Six s and d bosons between the U(5) and O(6) limits: the lowest L = 4 level

In the interacting boson model of a nucleus, six bosons occupy one s and five d states. With n_d the number of d bosons, d̃_m = (−1)^m d_(−m) and T_k = [d† × d̃] coupled to rank k,
H = 4 n_d − Q·Q + n_d², Q = d†s + s†d̃,
in units of the quadrupole strength. Bound E, the lowest energy with angular momentum L = 4.

After allowing for any numerical error, bounds are rounded outwards (lower ones down, upper ones up), and gaps come from the printed numbers. In the pair matrices, diagonal elements are rounded down, and the others away from zero.

Q is a generator of O(6), and Q·Q = σ(σ + 4) − τ(τ + 3) in the labels of O(6) and O(5). So at L = 4, H = f − σ(σ + 4), with f = 4 n_d + n_d² + τ(τ + 3), and E is at least the sum of the parts' minima. This L allows τ = 2, 3, 4, 5, 6 with n_d = τ, τ + 2, …, and f is least at n_d = 2, τ = 2. With σ ≤ 6, E ≥ 22 − 60 ≥ −38.00. The two parts both conserve τ, and together are tridiagonal in n_d, since σ(σ + 4) = 6·10 − P†P with P = d̃·d̃ − s². At τ = 2 the diagonal is (−26, 2, 54) and the off-diagonal −(√216, √88), with no eigenvalue below −32.46. Next, τ = 3 has none below −18.07, τ = 4 none below 1.01 and τ = 5 none below 25.00, nor does the remaining τ. So E ≥ −32.46, which is sharp up to rounding, as these matrices are all of H.

H is also a sum over 15 pairs, once one-body terms are shared among 5 partners. On the pair states (s², d²) of spin 0, (sd, d²) of spin 2 and d² of spin 4, the pair Hamiltonian, rounded so that its lowest eigenvalues can only fall, is [−2, −4.4722; −4.4722, 3.6], [−2.2, 0; 0, 3.6] and 3.6, with lowest eigenvalues ≥ −4.4765, −2.2 and 3.6. So E ≥ 15·(−4.4765) ≥ −67.15. Fixing ⟨L·L⟩ = 20 gives −38.47. That optimum is no state, since its unrounded moments give ⟨|d†s − s†d̃|²⟩ ≈ −8.5 and ⟨T₃·T₃⟩ ≈ −0.34.

Squares of one-body operators can't be negative, so they can be subtracted from H first, as can any multiple of L·L − 20, which vanishes in this sector. The best choice, rounded, is O₁†·O₁ + 0.658 (L·L − 20), with O₁ = −0.22 d†s + 0.45 s†d̃. The pair matrices become [−1.2195, −4.0294; −4.0294, 10.7131], [−2.4521, 0; 0, 6.7651] and −2.4469, with lowest eigenvalues ≥ −2.4527, −2.4521 and −2.4469. So E ≥ 15·(−2.4527) ≥ −36.80. Unrounded, the bound is −36.78. Reoptimized, it falls to −38.25 without the squares of rank 2, while any other one kind can be left out to these digits.

The lowest L = 4 states of the three symmetry limits, and diagonalization (29 states), give upper bounds. The relaxations' moments are uncertified.
source | bound on E | ⟨n_d⟩ | ⟨n_d²⟩ | ⟨Q·Q⟩
U(5) vibrator | ≤ −25.99 | 2.00 | 4.00 | 38.00
O(6) γ-soft rotor | ≤ −29.28 | 2.86 | 9.29 | 50.00
SU(3) rotor | ≤ −9.19 | 3.94 | 16.77 | 41.72
diagonalization | ≤ −32.45 | 2.33 | 6.00 | 47.78
with squares (30 ms) | ≥ −36.78 | 1.93 | 7.97 | 52.45
pairs and L·L (20 ms) | ≥ −38.47 | 1.67 | 10.02 | 55.16
So −32.46 ≤ E ≤ −32.45, with the lower bound from the tridiagonal matrices. Relative to the quadrupole energy 47.78, the gaps are 12% for the separate Casimirs, 13% for pairs with ⟨L·L⟩ fixed and 9.1% with squares. Those last two fix only the mean of L·L, and mixing 5/39 of the true L = 12 level into the L = 0 one meets that at the energy (5/39)·54.00 + (34/39)·(−48.75) ≈ −35.58, which no positivity condition could exclude.

Two lower bounds and the upper bound, for even L up to 8:
L | tridiagonal | with squares | E ≤
0 | −48.76 | −49.28 | −48.75
2 | −42.52 | −45.97 | −42.51
4 | −32.46 | −36.78 | −32.45
6 | −18.07 | −22.29 | −18.06
8 | 1.01 | −2.52 | 1.02
E(2) − E(0) lies between 6.23 and 6.25, and the ratio [E(4) − E(0)]/[E(2) − E(0)] between 2.60 and 2.62, which excludes a harmonic vibrator's 2 and a rigid rotor's 10/3.